He₂³⁺ along a magnetic field of 1.2e9 T

Nuclei of charges 2 and 2 are fixed on the z axis at −0.05 and 0.05, at distances r₁ and r₂ from the electron. In atomic units the nonrelativistic electron has H = ½(p + A)² − 2500 − 2/r₁ − 2/r₂, with A = 2500(−y, x, 0), so B = 5000, and the lowest Landau level is at 0. In the 3D continuum, enclose E, the lowest level with L_z = 0.

Bounds, including those on constants and percentages, are rounded outwards (lower ones down, upper ones up), as are the least and greatest depths. Gaps and percentages come from the printed numbers.

A share 0.078 of p²/2 holds the united charge's level n = 1 at −8/0.078, and lowers the Landau level by 2500(1 − √0.922) ≈ 99.5, so E ≥ −203.

The Landau level n costs 5000n. Let Vₙ(z) be the attraction's element between levels 0 and n. A unit charge at the origin has V₀ = 50·g, with ζ = 50·|z| and g = √π exp(ζ²) erfc ζ. That peaks at √(2500π) ≤ 88.7, where (Vₙ/V₀)² = 1/4, 9/64 and 25/256 for n = 1, 2, 3, and falls as 1/|z| − 0.0002/|z|³. On n ≥ 1, a computed matrix norm gives 1/r ≤ 1.61n√B, so the attraction uses at most 4·1.61/√5000 ≤ 0.092 of those levels' cost. Completing the square on them puts E between the lowest levels of the 1D wells V₀ (of all the nuclei) and
  W = V₀ + Y/0.908,  Y = Σ Vₙχₙ over all n ≥ 1.
Freezing z gives χₙ = Vₙ/(5000n), and Schur's test allows the smoothed χₙ = (5000n + ½p_z²)⁻¹Vₙ. The table's Y is summed from unrounded Vₙ.
z | axial attraction | V₀ | V₁ | V₂ | frozen Y | smoothed Y
0 | 80.0 | 74.7 | 4.42 | 0.66 | 0.0040 | 0.0060
0.05 | ∞ | 197 | 89.0 | 66 | 2.8 | 1.4
0.055 | 419 | 155 | 52.1 | 32 | 0.72 | 0.58
0.06 | 218 | 127 | 32.1 | 17 | 0.24 | 0.26
0.07 | 117 | 92.2 | 13.9 | 5.0 | 0.042 | 0.059
0.09 | 64.3 | 59.4 | 3.84 | 0.73 | 0.0030 | 0.0047
0.15 | 30.0 | 29.6 | 0.407 | 0.019 | 3.3e-5 | 3.8e-5
0.45 | 9.00 | 8.99 | 0.00939 | 3.1e-5 | 1.8e-8 | 1.8e-8

A well of given area binds most as a delta function. With V₀ ≤ min(88.7, 1/distance) per unit charge, V₀'s part above 89 has area at most 8 ln(354.8/89), and the frozen term adds 0.096, making 11.16 at most. So E ≥ −89 − 11.16²/2 ≥ −152.

The nodes of u″ = −q²u, q² = 2(depth + ε), count the levels below ε. Take ε = −82.1 with the frozen W's greatest depth in each step, and ε = −56.6 with V₀'s least. Start from u′(0) = 0, by symmetry, and carry q and u′/u unrounded.
z | greatest | q | final u′/u | least | q | final u′/u
0 to 0.022 | 87 | 3.13 | −0.216 | 74.7 | 6.02 | −0.801
0.022 to 0.033 | 108 | 7.20 | −0.789 | 86.7 | 7.76 | −1.48
0.033 to 0.041 | 136 | 10.4 | −1.66 | 107 | 10.0 | −2.31
0.041 to 0.048 | 181 | 14.1 | −3.09 | 135 | 12.5 | −3.47
0.048 to 0.053 | 200 | 15.4 | −4.34 | 169 | 15.0 | −4.68
0.053 to 0.059 | 172 | 13.4 | −5.56 | 131 | 12.2 | −5.73
0.059 to 0.068 | 133 | 10.1 | −6.82 | 97.4 | 9.03 | −6.82
0.068 to 0.08 | 97.8 | 5.60 | −7.85 | 72.1 | 5.57 | −7.84
0.08 to 0.1 | 72.4 | 4.40i | −8.84 | 50.5 | 3.49i | −9.00
0.1 to 0.14 | 50.7 | 7.92i | −9.75 | 32.1 | 7.00i | −10.9
Beyond 0.14 the depths 32.2 and 0 add a node if u′/u < −9.99 and −10.6. With 0 and 1 nodes in z > 0, −82.1 ≤ E ≤ −56.6.

With fine steps, and χ₁ to χ_N smoothed and used in the trial f(z)(|0⟩ + Σχₙ|n⟩):
N | lower | upper | gap/binding | seconds
0 | −69.02 | −68.80 | 0.32% | 0.5
1 | −68.985 | −68.907 | 0.11% | 0.5
3 | −68.975 | −68.934 | 0.059% | 0.5
10 | −68.971 | −68.944 | 0.039% | 0.5
40 | −68.970 | −68.946 | 0.035% | 0.5
Relative gaps use the electron's binding energy at the best upper bound, 68.946, or about 1880 eV. The adiabatic approximation, which keeps V₀ alone, has its level between −68.813 and −68.807. So the fine steps account for a gap of at most 0.0088%, and that approximation misses between 0.19% and 0.24% of the binding. The binding energy is overstated 2.9 times by the shared kinetic energy and 2.2 times by the delta-well inequality.

The adiabatic state has ⟨V₀⟩ ≈ 86.5 and √⟨z²⟩ ≈ 0.0879 (uncertified), and rms distance from the axis √(2/5000) ≈ 0.0200.

At spacing R the nuclei repel with 4/R:
R | E from | to | total from | to
0.025 | −84.43 | −84.37 | 75.57 | 75.63
0.05 | −79.44 | −79.40 | 0.56 | 0.60
0.075 | −74.03 | −74.00 | −20.70 | −20.66
0.1 | −68.97 | −68.94 | −28.97 | −28.94
0.15 | −60.60 | −60.57 | −33.94 | −33.90
0.2 | −54.34 | −54.31 | −34.34 | −34.31
0.4 | −41.46 | −41.43 | −31.46 | −31.43
So the total has a local minimum between R = 0.15 and 0.4. A lone He⁺ with L_z = 0 has its lowest level between −32.67 and −32.65, so at R = 0.2 the ion lies at least 1.64 below that and a distant bare nucleus.